H₄³⁺ as a flat trigonal pyramid: a lower bound from the local energy, built term by term

An electron moves around these fixed nuclei, with positions (x, y, z) in bohr:
  1: charge 1 at (0, 0, 0.42)
  2: charge 1 at (1.29, 0, −0.14)
  3: charge 1 at (−0.64, 1.12, −0.14)
  4: charge 1 at (−0.64, −1.12, −0.14)
E is the ground-state energy. In atomic units, without the constant repulsion between the nuclei, H = −∇²/2 + V, where V is the sum over the nuclei of −(charge)/(distance from the nucleus). Write Δ for ∇².
A variational calculation with many Gaussians gives E ≈ −2.5857 (computed). The task is to prove a lower bound without a basis set.

Terms that are alike share a coefficient, and are written as sums:
  Σ is over all the nuclei
  Σ_A is over nucleus 1
  Σ_B is over nuclei 2, 3 and 4
  Σ_K is over the pairs (1, 2), (1, 3) and (1, 4), 1.4 apart
Inside a sum, a is the electron's distance from the first nucleus and b from the second. So |∇a| = 1 and Δa = 2/a, and c = ∇a·∇b is the cosine of the angle between the directions to the two nuclei. Also r² = x² + y² + z².

The local energy of φ = exp(−S) is
  W = Hφ/φ = V + ΔS/2 − |∇S|²/2.
For any state ψ, integration by parts gives ⟨ψ|H − W|ψ⟩ = ∫|∇ψ − ψ∇φ/φ|²/2 ≥ 0, so E ≥ inf W (Barta's inequality). Here S must be finite inside the region. It may have cusps, but no kink across a surface, which would add a delta function to W. W is concave in the coefficients of S, so optimizing them is a convex problem with one constraint for each configuration, and only a few constraints are active. Adding a multiple of f to S changes W at the rate Δf/2 − ∇S·∇f. It can raise the best bound by at most its coefficient times the sum of these rates, weighted by the active constraints' Lagrange multipliers. Limits are for ε → 0⁺. Where W diverges, the constraint is that its leading coefficient is not negative, and the rates are those of that coefficient. The rates use the printed coefficients. Multipliers and optimized values are only computed. The multipliers add up to 1, apart from those where W diverges, and negligible ones are left out. “Proved” means that W ≥ the bound was verified for all configurations by interval arithmetic on boxes, with 1/r as a coordinate far away, and with each pole bounded through its coefficient. Proved bounds are rounded down, and the gaps and their percentages come from the bounds and E as printed.

Start with S = α Σ_A(a) + β Σ_B(a), a product of orbitals on all the nuclei. W's poles at the nuclei must not be negative, so α ≥ 1 and β ≥ 1. But far away all the ∇a are parallel, so |∇S|² tends to at least 16, and the best bound is only −8. S needs each cusp only near its own nucleus.

Each new term comes from a scan of simple ones, with additive constants sized from the variational calculation. Every candidate in turn is added, with all the coefficients roughly optimized, and one is picked by how close its bound comes to the computed E, with a penalty for a long formula. The other candidates shown are sampled afterwards, favouring those that gain, but leaving out any that beat it or nearly tie. Pairs of the candidates shown are tried too, though some may be skipped. A pair is kept only if it looks clearly better than those tried that include the term picked and have no tiny coefficient. The search also tries dropping a term that it added earlier, or changing any additive constant in it. These tries are reported only when they are adopted.

Round 1. About 120 candidates are tried for a term γf, including these:
  f = Σ_K(a/(1 + b)), Δf = Σ_K(2/(a(1 + b)) − 2a/(b(1 + b)²) − 2c/(1 + b)² + 2a/(1 + b)³).
  f = ln(2 Σ_A(exp(−a)) + Σ_B(exp(−a))).
  f = ln(Σ(exp(−2a))), for which, with m for the sum, ∇m = Σ((−2 exp(−2a))∇a), Δm = Σ((4 − 4/a) exp(−2a)) and Δf = Δm/m − |∇m|²/m².
  f = Σ_K((a − b)²/(a + b)²), Δf = Σ_K(4(a − b)/(a(a + b)²) − 4(a − b)/(b(a + b)²) + 4(1 − c)/(a + b)² − 4(a − b)²/(a(a + b)³) − 4(a − b)²/(b(a + b)³) + 12(1 + c)(a − b)²/(a + b)⁴).
  f = Σ_K((a − b)⁴), Δf = Σ_K(8(a − b)³/a − 8(a − b)³/b + 24(1 − c)(a − b)²).
  f = Σ_B(a²/(3 + a)), Δf = Σ_B(6/(3 + a) − 6a/(3 + a)² + 2a²/(3 + a)³).
With all the coefficients optimized again:
  f | best γ | bound
  Σ_K(a/(1 + b)) | −1.1 | −3.25
  ln(2 Σ_A(exp(−a)) + Σ_B(exp(−a))) | −1.5 | −2.65
  ln(Σ(exp(−2a))) | −0.40 | −2.75
  Σ_K((a − b)²/(a + b)²) | −0.37 | −3.59
  Σ_K((a − b)⁴) | −0.042 | −3.58
  Σ_B(a²/(3 + a)) | −2.5 | −3.27
Keep ln(2 Σ_A(exp(−a)) + Σ_B(exp(−a))), so that S = α Σ_A(a) + β Σ_B(a) + γ ln(2 Σ_A(exp(−a)) + Σ_B(exp(−a))).
With γ = −1.51, β = 0.14 and α = −0.02, E ≥ −2.657 is proved, which leaves a gap of 0.071 to the computed E.
At the optimum, the active constraints are:
  (1) (0.35, 0.58, 0.63), 0.71 from nucleus 1: multiplier 0.7
  (2) (0, 0, −0.4), 0.82 from nucleus 1: multiplier 0.16
  (3) (1.51, 0, 0.06), 0.30 from nucleus 2: multiplier 0.14

Round 2. About 100 candidates are tried for a term δf, including these:
  f = Σ_K(ln(3 + (a − b)²)), Δf = Σ_K(4(a − b)/(a(3 + (a − b)²)) − 4(a − b)/(b(3 + (a − b)²)) + 4(1 − c)/(3 + (a − b)²) + 8(a − b)²(c − 1)/(3 + (a − b)²)²).
  f = Σ_B(ln(1 + a²)), Δf = Σ_B(6/(1 + a²) − 4a²/(1 + a²)²).
  f = Σ_K(ln(a + b)), Δf = Σ_K(2/(a(a + b)) + 2/(b(a + b)) − 2(1 + c)/(a + b)²).
  f = Σ_A(1/(0.3 + a²)), Δf = Σ_A(8a²/(0.3 + a²)³ − 6/(0.3 + a²)²).
With all the coefficients optimized again:
  f | rates at (1), (2), (3) | weighted sum | best δ | bound
  Σ_K(ln(3 + (a − b)²)) | 0.28, 1.6, −1.5 | 0.24 | 0.034 | −2.652
  Σ_B(ln(1 + a²)) | −0.47, 1.3, 0.078 | −0.11 | −0.023 | −2.654
  Σ_K(ln(a + b)) | −0.70, 0.32, −1.0 | −0.58 | −0.063 | −2.630
  Σ_A(1/(0.3 + a²)) | 2.1, 1.5, 0.67 | 1.8 | 0.012 | −2.641
Keep Σ_K(ln(a + b)), so that S = α Σ_A(a) + β Σ_B(a) + γ ln(2 Σ_A(exp(−a)) + Σ_B(exp(−a))) + δ Σ_K(ln(a + b)).
With δ = −0.06, γ = −1.57, β = 0.16 and α = 0.03, E ≥ −2.631 is proved, which leaves a gap of 0.045.
At the optimum, the active constraints are:
  (1) (0.67, 0, 0.24), 0.69 from nucleus 1: multiplier 0.36
  (2) (1.7, 0, 0.3), 0.60 from nucleus 2: multiplier 0.32
  (3) (0.9, 0, 0.6), 0.84 from nucleus 2: multiplier 0.28
  (4) (0, 0, −0.3), 0.72 from nucleus 1: multiplier 0.04

Round 3. About 100 candidates are tried for a term ηf, including these:
  f = ln(Σ(1/(2 + a²))), for which, with m for the sum, ∇m = Σ((−2a/(2 + a²)²)∇a), Δm = Σ(8a²/(2 + a²)³ − 6/(2 + a²)²) and Δf = Δm/m − |∇m|²/m².
  f = Σ_K(ln(3 + (a − b)²)).
  f = 1/Σ(a), for which, with m for the sum, ∇m = Σ((1)∇a), Δm = Σ(2/a) and Δf = 2|∇m|²/m³ − Δm/m².
  f = Σ_A(a²/(3 + a)), Δf = Σ_A(6/(3 + a) − 6a/(3 + a)² + 2a²/(3 + a)³).
  f = ln(0.5 Σ_A(exp(−a)) + Σ_B(exp(−a))).
  f = ln(3 + r²), Δf = 6/(3 + r²) − 4r²/(3 + r²)².
  f = √(3 + r²), Δf = 3/√(3 + r²) − r²/((3 + r²)√(3 + r²)).
With all the coefficients optimized again:
  f | rates at (1), (2), (3), (4) | weighted sum | best η | bound
  ln(Σ(1/(2 + a²))) | −0.49, 0.25, −0.054, −0.30 | −0.12 | −0.10 | −2.618
  Σ_K(ln(3 + (a − b)²)) | 0.65, −0.57, 0.31, 1.5 | 0.20 | 0.059 | −2.626
  1/Σ(a) | −0.083, 0.088, 0.042, −0.095 | 0.0062 | no gain (meaning under about 1% of what is left to gain)
  Σ_A(a²/(3 + a)) | 0.44, −0.49, 0.15, 0.34 | 0.057 | 0.11 | −2.625
  ln(0.5 Σ_A(exp(−a)) + Σ_B(exp(−a))) | −0.56, 0.39, 0.044, −0.16 | −0.071 | −0.079 | −2.626
  ln(3 + r²) | 0.47, −0.66, −0.065, 0.77 | −0.029 | no gain
  √(3 + r²) | 0.47, −0.70, 0.0019, 0.69 | −0.027 | no gain
Keep ln(Σ(1/(2 + a²))), so that S = α Σ_A(a) + β Σ_B(a) + γ ln(2 Σ_A(exp(−a)) + Σ_B(exp(−a))) + δ Σ_K(ln(a + b)) + η ln(Σ(1/(2 + a²))).
With η = −0.1, δ = −0.07, γ = −1.52, β = 0.16 and α = 0.042, E ≥ −2.619 is proved, which leaves a gap of 0.033.
At the optimum, the active constraints are:
  (1) (0.5, 0.8, 1), 1.1 from nucleus 1: multiplier 0.512
  (2) (0.6, 0, 0.2), 0.64 from nucleus 1: multiplier 0.4
  (3) (1.46, 0, 0), 0.22 from nucleus 2: multiplier 0.08
  (4) (1.43, 0, −0.03), 0.18 from nucleus 2: multiplier 0.008
  (5) (ε, 0, 0.42), on nucleus 1: εW → α − 0.731γ + 2.13δ − 1 (to three digits), multiplier 0.0018

Round 4. About 90 candidates are tried for a term ζf, including these:
  f = Σ_K(1/(3 + ab)), Δf = Σ_K(−2a/(b(3 + ab)²) − 2b/(a(3 + ab)²) − 2c/(3 + ab)² + 2a²/(3 + ab)³ + 2b²/(3 + ab)³ + 4abc/(3 + ab)³).
  f = Σ_K(ln(a² + b²)), Δf = Σ_K(12/(a² + b²) − 4a²/(a² + b²)² − 4b²/(a² + b²)² − 8abc/(a² + b²)²).
  f = Σ_K(ln(3 + (a − b)²)).
  f = Σ_K((a − b)⁴).
  f = Σ_K(ab/(1 + a + b)), Δf = Σ_K(2a/(b(1 + a + b)) + 2b/(a(1 + a + b)) + 2c/(1 + a + b) − 2a(2 + c)/(1 + a + b)² − 2b(2 + c)/(1 + a + b)² + 4ab(1 + c)/(1 + a + b)³).
With all the coefficients optimized again:
  f | rates at (1), (2), (3), (4), (5) | weighted sum | best ζ | bound
  Σ_K(1/(3 + ab)) | 0.32, −0.20, −0.15, −0.32, −0.47 | 0.068 | 0.056 | −2.615
  Σ_K(ln(a² + b²)) | −3.1, 6.4, −2.8, −2.7, 0 | 0.73 | 0.0048 | −2.615
  Σ_K(ln(3 + (a − b)²)) | 0.39, 0.68, −2.2, −2.8, −1.7 | 0.27 | 0.035 | −2.610
  Σ_K((a − b)⁴) | −1.7, 2.6, −22, −33, −33 | −1.9 | no gain
  Σ_K(ab/(1 + a + b)) | −1.06, 0.783, 0.491, 1.11, 1.75 | −0.18 | −0.036 | −2.615
Keep Σ_K(ln(3 + (a − b)²)), so that S = α Σ_A(a) + β Σ_B(a) + γ ln(2 Σ_A(exp(−a)) + Σ_B(exp(−a))) + δ Σ_K(ln(a + b)) + η ln(Σ(1/(2 + a²))) + ζ Σ_K(ln(3 + (a − b)²)).
With ζ = 0.035, η = −0.14, δ = −0.07, γ = −1.617, β = 0.1214 and α = 0.027, E ≥ −2.612 is proved, which leaves a gap of 0.026.
At the optimum, the active constraints are:
  (1) (1, 0, 0.22), 0.46 from nucleus 2: multiplier 0.39
  (2) (0.5, 0.7, 1), 1.0 from nucleus 1: multiplier 0.32
  (3) (1.26, 0, 0.75), 0.89 from nucleus 2: multiplier 0.21
  (4) (0, 0, −0.2), 0.62 from nucleus 1: multiplier 0.08
  (5) (ε, 0, 0.42), on nucleus 1: εW → α − 0.731γ + 2.13δ − 1.7ζ − 1 (to three digits), multiplier 0.079
  (6) (1.29 + ε, 0, −0.14), on nucleus 2: εW → β − 0.587γ + 0.711δ − 0.565ζ − 1 (to three digits), multiplier 0.052

Round 5. About 90 candidates are tried for a term κf, including these:
  f = Σ_K(ab/(a + b)), Δf = Σ_K(2a/(b(a + b)) + 2b/(a(a + b)) + 2c/(a + b) − 2a(2 + c)/(a + b)² − 2b(2 + c)/(a + b)² + 4ab(1 + c)/(a + b)³).
  f = ln(0.7 Σ_A(exp(−2a)) + Σ_B(exp(−2a))).
  f = ln(2 Σ_A(exp(−2a)) + Σ_B(exp(−2a))).
  f = ln(Σ(exp(−2a))).
  f = Σ_K(ln(a² + b²)).
  f = Σ_K(ln(0.3 + (a − b)²)), Δf = Σ_K(4(a − b)/(a(0.3 + (a − b)²)) − 4(a − b)/(b(0.3 + (a − b)²)) + 4(1 − c)/(0.3 + (a − b)²) + 8(a − b)²(c − 1)/(0.3 + (a − b)²)²).
With all the coefficients optimized again:
  f | rates at (1), (2), (3), (4), (5), (6) | weighted sum | best κ | bound
  Σ_K(ab/(a + b)) | 0.706, −1.20, −1.03, 0.405, 3.00, 1.00 | −0.0036 | no gain
  ln(0.7 Σ_A(exp(−2a)) + Σ_B(exp(−2a))) | −2.2, 1.7, 0.89, 0.026, −1.6, −1.9 | −0.35 | −0.025 | −2.6064
  ln(2 Σ_A(exp(−2a)) + Σ_B(exp(−2a))) | −1.1, 1.5, 1.3, −0.56, −1.8, −1.7 | 0.049 | no gain
  ln(Σ(exp(−2a))) | −1.8, 1.7, 1.0, −0.16, −1.7, −1.8 | −0.19 | −0.047 | −2.6079
  Σ_K(ln(a² + b²)) | 3.00, −2.96, −2.64, 4.02, 0, 0 | −0.01 | no gain
  Σ_K(ln(0.3 + (a − b)²)) | −5.3, 0.13, −1.3, −1.6, −3.7, −1.2 | −2.8 | −0.00026 | −2.6100
Keep ln(0.7 Σ_A(exp(−2a)) + Σ_B(exp(−2a))), so that S = α Σ_A(a) + β Σ_B(a) + γ ln(2 Σ_A(exp(−a)) + Σ_B(exp(−a))) + δ Σ_K(ln(a + b)) + η ln(Σ(1/(2 + a²))) + ζ Σ_K(ln(3 + (a − b)²)) + κ ln(0.7 Σ_A(exp(−2a)) + Σ_B(exp(−2a))).
With κ = −0.03, ζ = 0.07, η = −0.1, δ = −0.066, γ = −1.576, β = 0.1077 and α = 0.06, E ≥ −2.607 is proved, which leaves a gap of 0.021.

In all, S = 0.06 Σ_A(a) + 0.1077 Σ_B(a) − 1.576 ln(2 Σ_A(exp(−a)) + Σ_B(exp(−a))) − 0.066 Σ_K(ln(a + b)) − 0.1 ln(Σ(1/(2 + a²))) + 0.07 Σ_K(ln(3 + (a − b)²)) − 0.03 ln(0.7 Σ_A(exp(−2a)) + Σ_B(exp(−2a)))
gives E ≥ −2.607. The gap is 0.82% of the binding energy, −E.